The Neumann gap of a polyomino of 23 squares

· · · A B · · ·
· · · · C D E ·
· F · · G · · ·
H I J K L M · ·
N · O P Q R S T
· · · U · V · ·
· · · W · · · ·

With ∂ψ/∂n = 0 on the boundary of these 23 unit squares, the continuum −∇² has λ₁ = 0. Bound λ₂. How good are the upper bounds from its area and moments?

Bounds are rounded outwards (lower ones down, upper ones up). Widths and ratios come from the printed bounds.

Let m be the mean of ψ on a square. Over adjacent pairs, Σ(m − m′)² ≤ ∫|∇ψ|², and the variance within the squares is at most ∫|∇ψ|²/π². Adding the variances between and within them gives 1/λ₂ ≤ 1/a + 1/π², where a is the gap of the squares' graph Laplacian.

Dropping JO, KP and MR leaves a tree. Join every pair of squares by its path. By Cauchy–Schwarz, 23/a is at most the largest total length of the paths through one link.

link | smaller side | sizes | each side's summed distances to it | total length
LQ | OPQRSTUVW | 9, 14 | 16, 37 | 9×14 + 14×16 + 9×37 = 683
KL | FHIJKN | 6, 17 | 13, 43 | 6×17 + 17×13 + 6×43 = 581
GL | ABCDEG | 6, 17 | 11, 45 | 6×17 + 17×11 + 6×45 = 559
JK | FHIJN | 5, 18 | 8, 60 | 5×18 + 18×8 + 5×60 = 534
CG | ABCDE | 5, 18 | 6, 62 | 5×18 + 18×6 + 5×62 = 508
IJ | FHIN | 4, 19 | 4, 78 | 4×19 + 19×4 + 4×78 = 464
PQ | OPUW | 4, 19 | 4, 59 | 4×19 + 19×4 + 4×59 = 388
QR | RSTV | 4, 19 | 4, 59 | 4×19 + 19×4 + 4×59 = 388
HI | HN | 2, 21 | 1, 98 | 2×21 + 21×1 + 2×98 = 259
BC | AB | 2, 21 | 1, 83 | 2×21 + 21×1 + 2×83 = 229
CD | DE | 2, 21 | 1, 83 | 2×21 + 21×1 + 2×83 = 229
PU | UW | 2, 21 | 1, 79 | 2×21 + 21×1 + 2×79 = 221
RS | ST | 2, 21 | 1, 79 | 2×21 + 21×1 + 2×79 = 221
HN | N | 1, 22 | 0, 119 | 22 + 119 = 141
AB | A | 1, 22 | 0, 104 | 22 + 104 = 126
DE | E | 1, 22 | 0, 104 | 22 + 104 = 126
FI | F | 1, 22 | 0, 100 | 22 + 100 = 122
ST | T | 1, 22 | 0, 100 | 22 + 100 = 122
UW | W | 1, 22 | 0, 100 | 22 + 100 = 122
OP | O | 1, 22 | 0, 81 | 22 + 81 = 103
RV | V | 1, 22 | 0, 81 | 22 + 81 = 103
LM | M | 1, 22 | 0, 61 | 22 + 61 = 83

So a ≥ 23/683 and λ₂ ≥ 0.0335. The full Laplacian has the diagonal (1, 2, 3, 2, 1, 1, 2, 2, 3, 3, 3, 4, 2, 1, 2, 4, 3, 4, 2, 1, 2, 1, 1). With 0.0783 taken off it, the pivots are 0.922, 0.837, 1.73, 1.34, 0.177, 0.922, 0.040, 1.92, 1.32, 2.16, 2.46, −21.4, 1.97, 0.110, 0.947, 1.61, 2.40, 3.03, 1.59, 0.293, 1.13, 0.362, 0.0011. Only L's is negative, so a > 0.0783 and λ₂ ≥ 0.0776. From above, try a bilinear ψ with these corner values:

  ·   ·   ·  24  23  23   ·   ·   ·
  ·   ·   ·  24  22  21  22  23   ·
  · −16 −17   ·  14  16  22  23   ·
−19 −17 −14  −7   2   4   1   ·   ·
−19 −18 −12  −7  −3   0   0   0   0
−20 −20  −9  −7  −5  −1  −1   0   0
  ·   ·   ·  −7  −8  −1  −1   ·   ·
  ·   ·   ·  −8  −8   ·   ·   ·   ·

Summed from A to W, ∫|∇ψ|² = (16 + 16 + 264 + 136 + 6 + 28 + 888 + 16 + 132 + 226 + 316 + 160 + 60 + 16 + 96 + 64 + 88 + 6 + 4 + 0 + 24 + 0 + 4)/6 = 1283/3, ∫ψ² = (19468 + 17830 + 12120 + 14824 + 18228 + 9226 + 3360 + 11998 + 8436 + 3712 + 658 + 100 + 84 + 13348 + 2802 + 1120 + 226 + 12 + 4 + 0 + 1650 + 36 + 2164)/36 = 70703/18 and ∫ψ = 9/4. Without its mean, ψ gives λ₂ ≤ 0.109. On triangles of diameter h, Crouzeix–Raviart elements with Liu's correction, and conforming linear ones, give these lower and upper bounds:

h | edges | lower | upper | width/upper | time
1 | 159 | 0.085 | 0.110 | 23% | 10 ms
1/2 | 594 | 0.091 | 0.102 | 11% | 30 ms
1/4 | 2292 | 0.0943 | 0.0984 | 4.2% | 50 ms
1/8 | 9000 | 0.0955 | 0.0972 | 1.7% | 0.3 s (also bounding λ₃ to λ₆)

From the picture's lower left corner, the centroid is (183/46, 7/2), the variances of x and y are 21985/6348 and 695/276, and their covariance is 4/23. So 4x + y, less its mean, gives λ₂ ≤ 0.287, which is 3.0 times the table's 0.0972. The disc of equal area (Szegő–Weinberger) gives 1.8412²π/23 ≤ 0.464, or 4.8 times.